Branching on symmetry in a 2-RDM bound: 12 electrons in 8 orbitals of glyoxylic acid with its O5–H7 bond stretched to 1.45 Å

Glyoxylic acid (C₂H₂O₃, SMILES O=CC(=O)O, with its heavy atoms numbered from the left), with its O5–H7 bond stretched from 0.97 to 1.45 Å. It lies in the xy plane. Bond lengths in Å: C3–O4 1.20. We keep 12 electrons in 8 localized RHF/6-31G* orbitals, and freeze the other 26. Filled in the mean field: 1 = sp(O5), 2 = sp(O4), 3 = σ(O5–H7), 4 = pz(O5), 5 = πz(C3–O4), 6 = p(O4). Empty: 7 = σ*(O5–H7), 8 = πz*(C3–O4).

H = Σ h_pq E_pq + ½ Σ (pq|rs)(E_pq E_rs − δ_qr E_ps), where E_pq = a_p†a_q + b_p†b_q, and a and b annihilate up and down electrons. Our bounds are for this finite model, defined by these rounded integrals, with h_pq = h_qp, (pq|rs) = (qp|rs) = (rs|pq) and all others zero. Repulsion integrals under 8 were replaced by their mean field. All energies are in millihartree.
h11 = −5430, h22 = −5411, h33 = −4946, h44 = −5160, h55 = −4961, h66 = −5157, h77 = −3929, h88 = −4397, h12 = −5, h13 = −252, h16 = −8, h17 = −49, h23 = 40, h26 = 45, h27 = −38, h36 = −17, h37 = −870, h45 = 69, h48 = 223, h58 = 422, h67 = 77
(11|11) = 899, (11|22) = 189, (11|33) = 567, (11|44) = 689, (11|55) = 232, (11|66) = 217, (11|77) = 473, (11|88) = 334, (22|22) = 876, (22|33) = 212, (22|44) = 222, (22|55) = 602, (22|66) = 698, (22|77) = 200, (22|88) = 452, (33|33) = 661, (33|44) = 565, (33|55) = 247, (33|66) = 242, (33|77) = 571, (33|88) = 314, (44|44) = 716, (44|55) = 274, (44|66) = 253, (44|77) = 457, (44|88) = 380, (55|55) = 609, (55|66) = 597, (55|77) = 222, (55|88) = 506, (66|66) = 736, (66|77) = 222, (66|88) = 465, (77|77) = 601, (77|88) = 269, (88|88) = 547
(13|13) = 48, (14|14) = 91, (17|17) = 39, (18|18) = 15, (25|25) = 68, (26|26) = 98, (28|28) = 43, (34|34) = 36, (37|37) = 179, (45|45) = 8, (47|47) = 16, (48|48) = 59, (56|56) = 28, (58|58) = 137, (68|68) = 11
(11|16) = −17, (11|17) = −8, (11|23) = −9, (11|27) = −9, (11|37) = 195, (11|45) = −8, (11|48) = −133, (11|58) = 49, (22|27) = 23, (22|36) = 10, (22|37) = 8, (22|45) = −35, (22|48) = 54, (22|58) = −190, (22|67) = −25, (33|13) = 50, (33|17) = 39, (33|26) = −14, (33|27) = −8, (33|37) = 98, (33|48) = −88, (33|58) = 35, (33|67) = 15, (44|13) = 16, (44|23) = −9, (44|26) = −8, (44|36) = 8, (44|37) = 178, (44|48) = −116, (44|58) = 57, (44|67) = 8, (55|27) = 11, (55|37) = 23, (55|45) = −16, (55|48) = 60, (55|58) = −100, (55|67) = −19, (66|27) = 14, (66|36) = 9, (66|37) = 14, (66|45) = −25, (66|48) = 51, (66|58) = −142, (66|67) = −26, (77|13) = 29, (77|17) = 33, (77|26) = −14, (77|27) = −8, (77|37) = −16, (77|48) = −67, (77|58) = 23, (77|67) = 16, (88|17) = −8, (88|37) = 60, (88|45) = 10, (88|48) = 46, (88|58) = 22, (88|67) = −11
(13|17) = 41, (13|37) = 12, (13|48) = −11, (14|18) = −34, (14|34) = 24, (14|38) = −10, (14|47) = 10, (18|34) = −10, (24|25) = −10, (24|28) = 9, (25|28) = −52, (34|38) = −11, (34|47) = 21, (34|78) = −8, (36|37) = 10, (37|48) = −44, (37|58) = 19, (45|48) = 8, (45|58) = 30, (56|68) = −15, (58|67) = 8

We want a narrow window on the energy E of the lowest singlet. Does symmetry help more than further positivity conditions? The variational 2-RDM (two-electron reduced density matrix) lower bound, or bootstrap, is a semidefinite program. Its unknowns are the one- and two-body moments (expectation values), and it minimizes ⟨H⟩ under conditions that the true state meets. The moments that it finds, the minimizer, need not be those of any state. They can be taken real, and averaged over spin rotations and the changes of orbitals' signs that leave H unchanged. We start with the sum rules ⟨N⟩ = 12, ⟨E_pq N⟩ = 12⟨E_pq⟩ and ⟨S²⟩ = 0, and with ⟨O†O⟩ ≥ 0 for every O that removes two electrons (the P condition), adds two (Q) or moves one (G). Our plan from the start is to branch on a symmetry. In the first step we compare that with some cheap conditions, and then we set a target for the gap. At each later step we try further conditions, going on to larger ones, up to a limit, if none gains much. We shortlist them by their results, and from that list keep the cheapest that meets the target, or else the cheapest that gains at least half as much as the best.

For orbital 1, say, α1 = a1†a1, β1 = b1†b1, α1′ = 1 − α1, n1 = E11, m1 = 2 − n1, S1 is its spin, and z1, s1 and d1 project on zero, single and double occupation. A configuration lists the number of electrons in each orbital. The upper bound comes from a trial state, here the lowest singlet eigenvector, at −35228.284. Its main configurations, with their weights rounded down, are 22222200 92.7%, 22022220 3.3%, 22220202 1.9%, 22122210 0.40%, 22112211 0.38%, 22221201 0.28%. Numbers are computed in floating point unless they are called proved. Proved bounds are rounded outwards. Unproved energies and gains can be off by 1 in their last digit, as we round them so that they add up. Working uses the printed numbers, an expectation value given without working uses the unrounded moments, and a 0 may be a small number rounded.

Step 1. P, Q and G give −35230.915, which leaves a gap of 2.631. We show a few of the moments, rounded, in units of 10⁻⁴. We mostly pick ones that differ a lot from the trial state's, or that a test below depends on.
moment | meaning | trial state | minimizer
m3m5 | holes in σ(O5–H7) times holes in πz(C3–O4) | 58 | 431
m3n8 | holes in σ(O5–H7) times electrons in πz*(C3–O4) | 103 | 489
m5n7 | holes in πz(C3–O4) times electrons in σ*(O5–H7) | 65 | 533
m5n8 | holes in πz(C3–O4) times electrons in πz*(C3–O4) | 872 | 926
n7n8 | electrons in σ*(O5–H7) times electrons in πz*(C3–O4) | 111 | 652
E73² | a pair from σ(O5–H7) to σ*(O5–H7) | −3604 | −3655
E84² | a pair from pz(O5) to πz*(C3–O4) | −678 | −1079
Against the trial state, the minimizer changes the terms of H that move no electrons by +3.03. Among the others, it saves most on moving a pair from pz(O5) to πz*(C3–O4) (−2.37), then a pair from σ(O5–H7) to σ*(O5–H7) (−0.90).
With K = n7 + n8 electrons excited, ⟨K(K − 1)⟩/⟨K⟩ would be 1 for double excitations alone. It is 1.02 in the trial state and 1.71 in the minimizer, whose excitations come in larger bunches.

To find the numbered tests, we scan thousands of simple inequalities at the minimizer, and pick a few that it breaks, favouring short ones with a large estimated gain.

Erdahl's T1 condition is ⟨O†O + OO†⟩ ≥ 0 for any sum O of products of three annihilators. The three-body terms cancel.
(1) This tests the amplitude for moving a pair from pz(O5) to πz*(C3–O4) with the T1 operators u = a5a8b8 and v = a4b4a5, writing (u,v) for ⟨u†v + vu†⟩.
(u,u) = ⟨α5α8β8 + α5′α8′β8′⟩ = ⟨½ m5 + d8 − ½ m5n8⟩ = ½(482) + 244 − ½(926) = 22
(v,v) = ⟨α4β4α5 + α4′β4′α5′⟩ = ⟨1 − m4 − ½ m5 + z4 + ½ m4m5⟩ = 10000 − 121 − ½(482) + 40 + ½(75) = 9715.5
(u,v) = ⟨a8†b8†b4a4⟩ = ⟨½ E84²⟩ = ½(−1079) = −539.5
For O = 18u + v, (O,O) = 324(22) + 9715.5 + 36(−539.5) = −2578.5, which is impossible. The trial state gives 3377.

T2 is like T1, but for products of a creator followed by two annihilators. Braces limit O to some orbitals. Three sets in braces give the orbitals for each of O's three factors. Doublet or quartet limits O to that spin.
A condition's cost is its number of Lagrange multipliers: one for an equation or inequality, and r(r + 1)/2 for each spin block with r rows, which makes 6304 for P, Q and G. Its least eigenvalue is that of its matrix at the current minimizer, in the moments' units, with a row for each distinct product of operators. Its gain is the rise in the bound when we add it and solve again.
To search for good orbitals for a type of condition, we estimate the gains of many choices, solve with up to three of the most promising, and list the best. Other candidates may just take the orbitals of a numbered test. In all we solve with 10 conditions, and list 6.
condition | cost | least eigenvalue | gain
T1 on {4,5,8} | 37 | −17 | 0.208
(1) for every choice of orbitals | 336 | – | 0.071
T2 on {4,8}†{3,7}{4,5,8} | 378 | −17 | 0.164
T2 on {4,5,8} | 423 | −22 | 0.237
doublet T1 on {4,5,7}{3,4,7,8}{3,5,7,8} | 741 | −43 | 0.320
quartet T2 on {3,4,5,7,8} | 1275 | −51 | 0.554

Now consider symmetry. Every term of H changes the number of electrons in {4,5,8} by an even amount, so an eigenstate can be taken to have a definite parity there, which is that of the number of singly occupied orbitals.
{4,5,8} is even in the trial state, which requires four inequalities. The minimizer does worst on s4 + s5 − s8 ≥ 0, with ⟨s4 + s5 − s8⟩ = 41 + 59 − 81 = 19, which passes this test.

We can ask that a few orbitals have a positive reduced density matrix, with only the electron numbers and spins that the other orbitals can complete. Its higher moments are new unknowns, shared with any other condition on those orbitals.
We can add the density matrix of such a set with both parities, or branch: solve once with only its even states and once with only its odd ones, and take the lower of the two bounds.
orbitals | both parities | even | odd | gain
{4,5,8} | −35230.614 | −35230.549 | −35026.134 | 0.366
As planned, we branch on {4,5,8}, which gains less than the best of the conditions above, even though we put a low cap on their cost. The density matrix with both parities already gives 0.301 of that gain. Adding all of T1 instead would gain 1.035 at a cost of 15792. The odd branch is already above the trial state, so only the even one needs more work, and its gap is 2.265. We set a target of 0.2. From now on, a density matrix keeps only the states that can occur in that branch.

Step 2.
moment | meaning | trial state | minimizer
m4m6 | holes in pz(O5) times holes in p(O4) | 0 | 62
m4n8 | holes in pz(O5) times electrons in πz*(C3–O4) | 96 | 170
m5n7 | holes in πz(C3–O4) times electrons in σ*(O5–H7) | 65 | 514
n7n8 | electrons in σ*(O5–H7) times electrons in πz*(C3–O4) | 111 | 650
E84² | a pair from pz(O5) to πz*(C3–O4) | −678 | −1027
⟨K(K − 1)⟩/⟨K⟩ is 1.70, against 1.02 in the trial state.

The negative eigenvalues of the whole T1 matrix, over spin orbitals, add up to −361 in those units, with most weight on products of the orbitals 577 (23%), 338 (8%), 688 (8%) and 377 (7%). Those of T2 add up to −4273, led by 3†57 (7%), 7†38 (7%), 7†37 (4%) and 3†37 (4%).

(2) An odd number of electrons in pz(O5), πz(C3–O4), σ*(O5–H7) and πz*(C3–O4) leaves a net spin. With Y = m4 + m5 + n7 − n8 − 1 and T = S4 + S5 + S7 + S8, Y + 2Tz is odd, so its square is at least 1, and averaging over rotations gives 3Y² + 4T² ≥ 3.
⟨Y²⟩ = ⟨1 − m4 − m5 − n7 + 3 n8 + 2 z4 + 2 z5 + 2 d7 + 2 d8 + 2 m4m5 + 2 m4n7 − 2 m4n8 + 2 m5n7 − 2 m5n8 − 2 n7n8⟩ = 9841
⟨T²⟩ = ⟨¾ s4 + ¾ s5 + ¾ s7 + ¾ s8 + 2 S4·S5 + 2 S4·S7 + 2 S4·S8 + 2 S5·S7 + 2 S5·S8 + 2 S7·S8⟩ = 93
⟨3Y² + 4T² − 3⟩ = 3(9841) + 4(93) − 30000 = −105, which is impossible. The trial state gives 128. Mixing in 105/233 ≈ 45% of the trial state would repair it, so alone it can close at most that much of the gap.

(3) This tests the amplitude for moving a pair from pz(O5) to πz*(C3–O4) with the T2 operators u = b4†b6a8, v = b4†a4b6 and w = b8†a4b6.
(u,u) = ⟨β4′β6α8 + β4β6′α8′⟩ = ⟨½ m6 − ¼ m4m6 + ¼ m4n8 − ¼ m6n8 − ⅓ S4·S6 + ⅓ S4·S8 − ⅓ S6·S8⟩ = 19
(v,v) = ⟨α4β4′β6 + α4′β4β6′⟩ = ⟨½ m4 − z4 − ⅔ S4·S6⟩ = 23
(w,w) = ⟨α4β6β8′ + α4′β6′β8⟩ = ⟨1 − ½ m4 − ½ m6 − ½ n8 + ¼ m4m6 + ¼ m4n8 + ¼ m6n8 − ⅓ S4·S6 + ⅓ S4·S8 − ⅓ S6·S8⟩ = 9705
(u,v) = ⟨−a8†a4β4′ + a8†a4β6′⟩ = ⟨−½ E84m4 + ⅓ E84m6 − ⅙ E86E64⟩ = 7
(u,w) = ⟨a8†b8†b4a4⟩ = ⟨½ E84²⟩ = −514
(v,w) = ⟨−b8†b4 + b8†b4α4′ + b8†b4β6′⟩ = ⟨−½ E84 + ½ E84m4 + ⅙ E84m6 + ⅙ E86E64⟩ = 7
For O = 20u − 5v + w, (O,O) = 400(19) + 25(23) + 9705 − 200(7) + 40(−514) − 10(7) = −4150, which is impossible. The trial state gives 1439.

T2′ extends T2 by letting each of its two squares add its own single annihilators, on any of the same orbitals, to O. A triangle inequality says that the probabilities of an occupation pattern on three spin orbitals and of its opposite have a nonnegative sum. A density matrix has a row for each allowed state. Higher moments are chosen to make the least eigenvalue as large as possible, even where kept conditions share them.
We solve with 15 conditions, and list 11.
condition | cost | least eigenvalue | gain
(2) alone | 1 | – | 0.025
(3) with any coefficients | 6 | −9.9 | 0.123
T2 on {4,8}†{6}{4,8} | 46 | −9.9 | 0.139
density matrix of {4,5,7,8} | 159 | −16 | 0.474
density matrices of {3,5,8}, {4,5,6}, {4,6,8} and {5,7,8} | 320 | −13 | 0.485
T2 on {4,6,8} | 423 | −10 | 0.140
quartet T1 on {1,2,3,4,5,6,7} | 630 | 7.3 | 0.000
T1 on {2,4,5,6,8} | 875 | −12 | 0.155
all triangle inequalities | 1120 | −0.07 | 0.000
T2′ on {4,6,8}†{3,7}{4,6,8} | 1252 | −12 | 0.267
quartet T2 on {3,4,5,7,8} | 1275 | −43 | 0.262
We keep the density matrix of {4,5,7,8}, and the gap falls to 1.791.

Step 3. The unit is now 10⁻⁵.
moment | meaning | trial state | minimizer
m6 | holes in p(O4) | 40 | 337
m4n7 | holes in pz(O5) times electrons in σ*(O5–H7) | 504 | 1219
S2·S7 | spin correlation of sp(O4) and σ*(O5–H7) | −1 | −21
S6·S7 | spin correlation of p(O4) and σ*(O5–H7) | −17 | −225
E73E84 | electrons from σ(O5–H7) to σ*(O5–H7) and from pz(O5) to πz*(C3–O4) | 11839 | 13316

The negative eigenvalues of T1 add up to −1140, led by 688 (22%), 477 (21%), 588 (13%) and 488 (12%). Those of T2 add up to −13722, led by 4†68 (7%), 6†47 (4%), 8†37 (4%) and 3†47 (3%).

(4) This tests the amplitude for moving two electrons from pz(O5) and σ*(O5–H7) to σ(O5–H7) and πz*(C3–O4) with the T2 operators u = b6†a4a7, v = b6†a3a4, w = b6†a3a8 and x = b4†a6a7.
(u,u) = ⟨α4β6′α7 + α4′β6α7′⟩ = ⟨½ m4 − ¼ m4m6 − ¼ m4n7 + ¼ m6n7 + ⅓ S4·S6 + ⅓ S4·S7 + ⅓ S6·S7⟩ = 99
(v,v) = ⟨α3α4β6′ + α3′α4′β6⟩ = ⟨½ m6 + ¼ m3m4 − ¼ m3m6 − ¼ m4m6 + ⅓ S3·S4 + ⅓ S3·S6 + ⅓ S4·S6⟩ = 151
(w,w) = ⟨α3β6′α8 + α3′β6α8′⟩ = ⟨½ m3 − ¼ m3m6 − ¼ m3n8 + ¼ m6n8 + ⅓ S3·S6 + ⅓ S3·S8 + ⅓ S6·S8⟩ = 3994
(x,x) = ⟨β4′α6α7 + β4α6′α7′⟩ = ⟨½ m6 − ¼ m4m6 + ¼ m4n7 − ¼ m6n7 + ⅓ S4·S6 + ⅓ S4·S7 + ⅓ S6·S7⟩ = 176
(u,v) = ⟨a7†a3α4′ − a7†a3β6′⟩ = ⟨⅙ E73m4 − ⅓ E73m6 + ⅙ E74E43 + ⅙ E76E63⟩ = −2
(u,w) = ⟨a3†a8†a7a4⟩ = ⟨⅙ E34E87 − ⅙ E84E37⟩ = 857
(u,x) = ⟨−a6†b6†b4a4⟩ = ⟨−½ E64²⟩ = −44
(v,w) = ⟨−a8†a4α3′ + a8†a4β6′⟩ = ⟨−⅙ E84m3 + ⅓ E84m6 − ⅙ E83E34 − ⅙ E86E64⟩ = 306
(v,x) = 0
(w,x) = 0
For O = 9u + 3v − 2w + x, (O,O) = 81(99) + 9(151) + 4(3994) + 176 + 54(−2) − 36(857) + 18(−44) − 12(306) + 6(0) − 4(0) = −9894, which is impossible. The trial state gives 7786. So alone it can close at most 9894/17680 ≈ 56% of the gap.

(5) The spin of σ*(O5–H7) can couple to sp(O4) only while that holds one electron, and S2·S7 is −¾ in a singlet and ¼ in a triplet. So S2·S7 ≥ −¾ s2.
⟨¾ s2 + S2·S7⟩ = ¾(4) + (−21) = −18, which is impossible. The trial state gives 0.1.

We solve with 28 conditions, and list 12. From a long list like this one we also drop some at random, but never the best of all.
condition | cost | least eigenvalue | gain
(4) alone | 1 | – | 0.150
(4) with any coefficients | 10 | −106 | 0.154
density matrix of {2,7} | 15 | −3.1 | 0.021
(5) for every choice of orbitals | 56 | – | 0.021
density matrices of {3,5,8}, {4,5,6}, {4,6,8} and {5,7,8} | 320 | −11 | 0.293
T1 on {3,7}{4,7,8}{1,3,5,6,7} | 1099 | −138 | 0.206
all triangle inequalities | 1120 | −12 | 0.021
T1 on {1,3,7}{4,5,8}{1,3,6,7} | 1206 | −174 | 0.367
T2′ on {4,6,8}†{4,6,8}{3,4,7,8} | 2863 | −119 | 0.304
quartet T2 on {1,3,4,6,7}†{1,4,7,8}{3,4,5,6,7,8} | 4095 | −132 | 0.634
T1 on {1,3,4,5,6,7,8} | 6958 | −182 | 0.382
T2′ on {3,4,6,8}†{4,5,8}{3,4,5,6,7} | 7962 | −205 | 0.419
The last addition has raised the gain of all triangle inequalities from 0.000 to 0.021. We keep T1 on {1,3,7}{4,5,8}{1,3,6,7}, and the gap falls to 1.424.

Step 4. The unit is now 10⁻⁴.
moment | meaning | trial state | minimizer
n7 | electrons in σ*(O5–H7) | 865 | 919
m2m4 | holes in sp(O4) times holes in pz(O5) | 0 | 10
n7n8 | electrons in σ*(O5–H7) times electrons in πz*(C3–O4) | 111 | 174
E52² | a pair from sp(O4) to πz(C3–O4) | 55 | 64
E84² | a pair from pz(O5) to πz*(C3–O4) | −678 | −841
Against the trial state, the minimizer changes the terms of H that move no electrons by +3.04. Among the others, it saves most on moving a pair from pz(O5) to πz*(C3–O4) (−0.96), then two electrons from σ(O5–H7) and pz(O5) to σ*(O5–H7) and πz*(C3–O4) (−0.63), then an electron from σ(O5–H7) to σ*(O5–H7) (−0.54).

The negative eigenvalues of T1 add up to −52, led by 588 (26%), 688 (26%), 488 (20%) and 188 (13%). Those of T2 add up to −1074, led by 4†68 (4%), 8†37 (3%), 5†58 (2%) and 8†58 (2%).

(6) This tests the amplitude for moving a pair from sp(O4) to πz(C3–O4) with the T2 operators u = a2†a4a5 and v = b5†b2a4.
(u,u) = ⟨α2′α4α5 + α2α4′α5′⟩ = ⟨½ m2 − ¼ m2m4 − ¼ m2m5 + ¼ m4m5 − ⅓ S2·S4 − ⅓ S2·S5 + ⅓ S4·S5⟩ = ½(10) − ¼(10) − ¼(0) + ¼(3) − ⅓(0) − ⅓(0) + ⅓(−2) ≈ 2.6
(v,v) = ⟨β2α4β5′ + β2′α4′β5⟩ = ⟨½ m5 + ¼ m2m4 − ¼ m2m5 − ¼ m4m5 − ⅓ S2·S4 − ⅓ S2·S5 + ⅓ S4·S5⟩ = ½(467) + ¼(10) − ¼(0) − ¼(3) − ⅓(0) − ⅓(0) + ⅓(−2) ≈ 235
(u,v) = ⟨−a5†b5†b2a2⟩ = ⟨−½ E52²⟩ = −½(64) = −32
For O = 8u + v, (O,O) = 64(2.6) + 235 + 16(−32) ≈ −111, which is impossible. The trial state gives 28.1.

We solve with 10 conditions, and list 8.
condition | cost | least eigenvalue | gain
T2 on {2,5}†{4}{2,5} | 46 | −2.1 | 0.039
density matrix of {2,4,5} | 80 | −0.32 | 0.062
density matrix of {2,4,5,7} | 375 | −0.30 | 0.098
density matrices of {2,4,5,7} and {2,4,5,8} | 534 | −1.1 | 0.108
T2 on {2,4,5,8} | 2380 | −3.4 | 0.053
T2 on {1,2,4,5,8} | 9150 | −5.1 | 0.090
all of T1 | 15792 | −7.4 | 0.172
T2′ on {3,4,5,6,7,8}†{4,5,8}{3,4,5,6,7} | 16824 | −21 | 0.463
We keep T2′ on {3,4,5,6,7,8}†{4,5,8}{3,4,5,6,7}, and the gap falls to 0.961.

Step 5. The unit is now 10⁻⁵.
moment | meaning | trial state | minimizer
n7 | electrons in σ*(O5–H7) | 8654 | 9005
z2 | sp(O4) empty | 37 | 58
m2n7 | holes in sp(O4) times electrons in σ*(O5–H7) | 10 | 182
S2·S7 | spin correlation of sp(O4) and σ*(O5–H7) | −1 | −15
E73E84 | electrons from σ(O5–H7) to σ*(O5–H7) and from pz(O5) to πz*(C3–O4) | 11839 | 12622

The negative eigenvalues of T1 add up to −362, led by 588 (32%), 488 (26%), 377 (8%) and 188 (6%). Those of T2 add up to −5084, led by 8†37 (5%), 3†37 (4%), 7†37 (3%) and 2†45 (3%).

(7) W = 2 S2·S7 + S2·S4 vanishes unless sp(O4) has an unpaired electron. If only orbital 7 has one too, W ≥ −3/2, and if only 4 has, W ≥ −¾. If both have, W is ¾ in the quartet and −¾ ± ½√3 in the doublets. So, rounding down, W ≥ −(13/8) s2.
⟨(13/8) s2 + 2 S2·S7 + S2·S4⟩ = (13/8)(7) + 2(−15) + 1 ≈ −17.6, which is impossible. The trial state gives 0.4.

We solve with 10 conditions, and list 8.
condition | cost | least eigenvalue | gain
(7) alone | 1 | – | 0.006
density matrix of {2,4,7} | 80 | −3.0 | 0.075
density matrix of {1,2,3,7} | 507 | −1.3 | 0.066
density matrices of {1,2,3,7} and {2,4,5,8} | 666 | −11 | 0.202
doublet T2 on {2,4,5,8}†{2,4,5}{2,3,5,7,8} | 5460 | −24 | 0.048
all of T1 | 15792 | −72 | 0.105
T2′ on {2,4,5,6,7,8}†{2,4,7}{2,3,4,5,7,8} | 18204 | −57 | 0.117
T2′ on {1,2,3,4,5,7}†{4,6,7}{1,2,3,4,5,7,8} | 35776 | −44 | 0.333
We keep the density matrices of {1,2,3,7} and {2,4,5,8}, and the gap falls to 0.759.

Step 6. The unit is now 10⁻⁴.
moment | meaning | trial state | minimizer
m4 | holes in pz(O5) | 71 | 85
n7 | electrons in σ*(O5–H7) | 865 | 894
n7n8 | electrons in σ*(O5–H7) times electrons in πz*(C3–O4) | 111 | 135
E73 | an electron from σ(O5–H7) to σ*(O5–H7) | −717 | −720
E73E84 | electrons from σ(O5–H7) to σ*(O5–H7) and from pz(O5) to πz*(C3–O4) | 1184 | 1269

The negative eigenvalues of T2 add up to −333, led by 8†37 (10%), 3†37 (5%), 7†37 (5%) and 3†38 (4%).

condition | cost | least eigenvalue | gain
density matrices of {1,2,4}, {1,2,5}, {1,6,7} and {3,6,7} | 342 | −0.04 | 0.011
T2 on {3,4,5,7,8} | 9150 | −7.4 | 0.071
doublet T2 on {1,2,3,4,5,6,7,8}†{2,4,7,8}{1,3,4,5,7} | 41616 | −11 | 0.249
We keep doublet T2 on {1,2,3,4,5,6,7,8}†{2,4,7,8}{1,3,4,5,7}, and the gap falls to 0.510.

We stop here, at our limit of six steps.

The bound falls short of the target. Without branching, the same additions and the density matrix of {4,5,8} with both parities would leave 0.559. For comparison, the even branch would leave 1.550 with all of T1 at a cost of 15792, or 0.044 with all of T2′ at a cost of 164856.

For the conditions that we kept, the Lagrange multipliers write H as a constant plus terms with nonnegative expectation values (a sum-of-squares certificate, too long to print). Rounding them and the trial state, checking in exact arithmetic and rounding the result outwards proves that the odd branch is at least −35026.134, and that −35228.795 ≤ E ≤ −35228.284.
Evaluating the certificate in the trial state shows where the remaining gap is, rounded so as to add up: 0.005 in P, 0.061 in Q, 0.145 in G, 0.001 in the density matrix of {4,5,8}, 0.008 in the density matrix of {4,5,7,8}, 0.087 in T2′ on {3,4,5,6,7,8}†{4,5,8}{3,4,5,6,7}, 0.018 in the density matrices of {1,2,3,7} and {2,4,5,8} and 0.185 in doublet T2 on {1,2,3,4,5,6,7,8}†{2,4,7,8}{1,3,4,5,7}. The other condition has under 0.001.